Choosing moments to bound the energy of the dication of 1,1-diphenylethylene in the Hubbard model

The neutral parent is C₁₄H₁₂, with the SMILES C=C(c1ccccc1)c1ccccc1. Its 14 carbons, numbered in that order, have one π orbital each, and the 15 bonds are 1–2–…–8, 9–10–11–12–13–14, 2–9, 3–8 and 9–14. The Hamiltonian is H = −t Σ hᵢⱼ + U Σ nᵢ↑nᵢ↓, where hᵢⱼ = Σσ (c†ᵢσ cⱼσ + h.c.) hops along a bond. Here t = 1 and U = 4, so energies are in units of t.

E₀ is the lowest energy of this finite lattice model with 12 π electrons. Which of 10 families of constraints raise a lower bound on it most cheaply?

Bounds are rounded outwards (lower ones down, upper ones up), and in the table of candidates, shares between 1.5% and 2% are rounded down. Unless stated otherwise, gaps and percentages come from the printed numbers.

The Hückel levels are ±2.307, ±2, ±1.536, ±1 (three times) and ±0.565, so 12 free electrons close a shell below a gap of 0.435, at a total of −17.69. With the interaction, the best determinant found, with Sᶻ = 1, gives E₀ ≤ −8.485, and a matrix-product state of bond dimension 200 gives E₀ ≤ −10.478. Their difference, 1.993, serves as the correlation energy.

A ground state makes the matrix ⟨A†B⟩ positive semidefinite for A, B in any list of operators, and has ⟨A†(Σnᵢ − 12)⟩ = 0, so the least ⟨H⟩ under these conditions is a lower bound. The first list has 1, cᵢσ, nᵢ, nᵢ↑nᵢ↓, cᵢ↑cᵢ↓, the spins Sᵢ and their adjoints. Averaging over spin rotations and the eight permutations of the atoms that preserve H leaves 202 unknown moments, and the bound is −17.686, which up to rounding is no better than dropping the interaction. No state has the optimal moments found. They make atom 5 empty, single and double with probabilities p₀ = 0.012, p₁ = 0.988 and p₂ = 0.000, for which Cauchy–Schwarz limits √(⟨h₄₅⟩² + ⟨h₅₆⟩²) to √(8p₁)(√p₀ + √p₂) = 0.31, yet they have √(1.429² + 1.231²) = 1.89.

At atom 2 the equations of motion are
  [c₂↑, H] = −c₁↑ − c₃↑ − c₉↑ + 4n₂↓c₂↑,
  [n₂↓c₂↑, H] = 4n₂↓c₂↑ − (n₂↓c₁↑ − S⁻₂c₁↓ + c†₁↓c₂↑c₂↓) − (n₂↓c₃↑ − S⁻₂c₃↓ + c†₃↓c₂↑c₂↓) − (n₂↓c₉↑ − S⁻₂c₉↓ + c†₉↓c₂↑c₂↓).
They suggest some of these 10 candidates, each taken together with adjoints, spin-rotated images and i ↔ j:
- Hubbard operators: nᵢ↓cᵢ↑ on the 14 atoms
- hops: Σσ c†ᵢσ cⱼσ on the 15 bonds
- spin-flip hops: c†ᵢ↑cⱼ↓ on the 15 bonds
- spin-dressed electrons: Sᶻᵢcⱼ↑ + S⁻ᵢcⱼ↓ on the 15 bonds
- pair-dressed holes: c†ⱼ↓cᵢ↑cᵢ↓ on the 15 bonds
- spin-3/2 operators: S⁺ᵢcⱼ↓ on the 15 bonds
- spin-dressed Hubbard operators: Sᶻᵢ(nⱼ↓ − ½)cⱼ↑ + S⁻ᵢ(nⱼ↑ − ½)cⱼ↓ on the 15 bonds
- distant charge dressings: nᵢcₖ↑ on the 19 pairs i, k two bonds apart
- distant pair dressings: c†ₖ↓cᵢ↑cᵢ↓ on the 19 pairs i, k two bonds apart
- four-site density matrices: ρ ⪰ 0 on the 27 connected sets of four

Each round tries every candidate left. The table gives the share of the remaining gap that it closes, and in brackets the moments that it adds. Of those that close at least 2% and a third of the round's largest share, the best per added moment is kept. A row ends when its family is kept, and too large means over 3500 moments. We stop after six rounds. Figures for sets whose bounds aren't printed use unrounded values.

candidate | round 1 | round 2 | round 3 | round 4 | round 5 | round 6
Hubbard operators | 73% (78)
hops | 24% (146) | 0% (136) | 0.1% (136) | 3% (136)
spin-flip hops | 0.1% (104) | 0% (94) | 0.1% (83) | 0% (83) | 0.1% (69) | 0% (69)
spin-dressed electrons | 0% (192) | 51% (261)
pair-dressed holes | 39% (183) | 3% (257) | 3% (397) | 2% (544) | 5% (530)
spin-3/2 operators | 0% (125) | 0% (115) | 1% (72) | 1.7% (72) | 1% (72) | <0.1% (72)
spin-dressed Hubbard operators | 0% (214) | 8% (261) | 12% (375)
distant charge dressings | 0% (261) | 6% (335) | 1.5% (543) | 3% (708) | 3% (685) | 4% (870)
distant pair dressings | 1% (251) | 4% (344) | 4% (525) | 5% (690) | 5% (690) | 10% (835)
four-site density matrices | too large | too large | too large | too large | too large | too large

round | added | moments | largest block | seconds for the kept set | E₀ ≥ | gap/correlation energy
1 | Hubbard operators | 280 | 12 | 0.1 | −12.410 | 97%
2 | spin-dressed electrons | 541 | 22 | 0.5 | −11.431 | 48%
3 | spin-dressed Hubbard operators | 916 | 32 | 1.2 | −11.321 | 42%
4 | hops | 1052 | 32 | 1.6 | −11.296 | 41%
5 | pair-dressed holes | 1582 | 42 | 3.4 | −11.253 | 39%
6 | distant pair dressings | 2417 | 53 | 13 | −11.174 | 35%

The spin-dressed electrons work together with the Hubbard operators: they raise the bound by under 0.001 in round 1, but by 0.979 in round 2. Once the Hubbard operators are in, the gain from pair-dressed holes falls from 2.778 to 0.051. Leaving one family out of the final set multiplies its gap by 2.0 (Hubbard operators), 2.2 (spin-dressed electrons), 1.13 (spin-dressed Hubbard operators), 1.06 (hops), 1.11 (pair-dressed holes) and 1.11 (distant pair dressings).

Here are some uncertified moments of the optima found, beside the symmetry-averaged trial state's. Spin correlations are left out where the energy needn't fix them yet.

moment | round 1 | round 2 | round 6 | trial state
⟨n₁⟩ | 0.901 | 0.859 | 0.859 | 0.871
⟨n₂⟩ | 0.815 | 0.814 | 0.817 | 0.822
⟨n₃⟩ | 0.845 | 0.840 | 0.841 | 0.795
⟨n₄⟩ | 0.870 | 0.860 | 0.857 | 0.874
⟨n₅⟩ | 0.855 | 0.873 | 0.874 | 0.895
⟨n₁↑n₁↓⟩ | 0.026 | 0.029 | 0.029 | 0.031
⟨n₂↑n₂↓⟩ | 0.059 | 0.072 | 0.077 | 0.083
⟨n₃↑n₃↓⟩ | 0.061 | 0.071 | 0.078 | 0.069
⟨n₄↑n₄↓⟩ | 0.050 | 0.057 | 0.061 | 0.076
⟨n₅↑n₅↓⟩ | 0.054 | 0.065 | 0.069 | 0.085
⟨h₁₂⟩ | 1.173 | 1.077 | 1.054 | 1.008
⟨h₂₃⟩ | 0.791 | 0.845 | 0.850 | 0.852
⟨h₃₄⟩ | 0.971 | 0.918 | 0.928 | 0.808
⟨h₄₅⟩ | 1.100 | 1.071 | 1.065 | 1.222
⟨h₅₆⟩ | 1.065 | 1.023 | 1.024 | 0.922
⟨S₁·S₂⟩ | – | −0.279 | −0.274 | −0.255
⟨S₂·S₃⟩ | – | −0.158 | −0.146 | −0.139
⟨S₃·S₄⟩ | – | −0.233 | −0.209 | −0.111
⟨S₄·S₅⟩ | – | −0.334 | −0.303 | −0.360

The mean occupations per one-electron orbital, each rounded on its own, are:

level | round 1 | round 2 | round 6 | trial state
−2.307 | 1.886 | 1.890 | 1.891 | 1.864
−2.000 | 1.853 | 1.871 | 1.875 | 1.841
−1.536 | 1.748 | 1.780 | 1.792 | 1.799
−1.000 | 1.510 | 1.525 | 1.528 | 1.510
−0.565 | 1.209 | 0.957 | 0.950 | 0.938
0.565 | 0.298 | 0.195 | 0.175 | 0.188
1.000 | 0.155 | 0.137 | 0.126 | 0.157
1.536 | 0.010 | 0.114 | 0.121 | 0.133
2.000 | 0.0002 | 0.116 | 0.131 | 0.134
2.307 | 0.002 | 0.089 | 0.103 | 0.102

With the multipliers checked in interval arithmetic, the families kept give −11.174 ≤ E₀ ≤ −10.478. For other values of U, here is the bracket with the first list and Hubbard operators, and the share of it that one more family closes. Families that would need 1800 moments or more in the original model are left out.

U | 1 | 2 | 8 | 16
E₀ ≤ | −15.221 | −13.207 | −7.895 | −6.164
E₀ ≥ | −15.630 | −14.272 | −10.499 | −9.074
hops | 0% | 0% | 0% | 0%
spin-flip hops | 0% | 0% | 0% | 0%
spin-dressed electrons | 65% | 58% | 50% | 52%
pair-dressed holes | 6% | 3% | 3% | 1%
spin-3/2 operators | 0% | 0% | 0% | 0%
spin-dressed Hubbard operators | 6% | 5% | 15% | 26%
distant charge dressings | 9% | 6% | 6% | 5%
distant pair dressings | 6% | 5% | 3% | 2%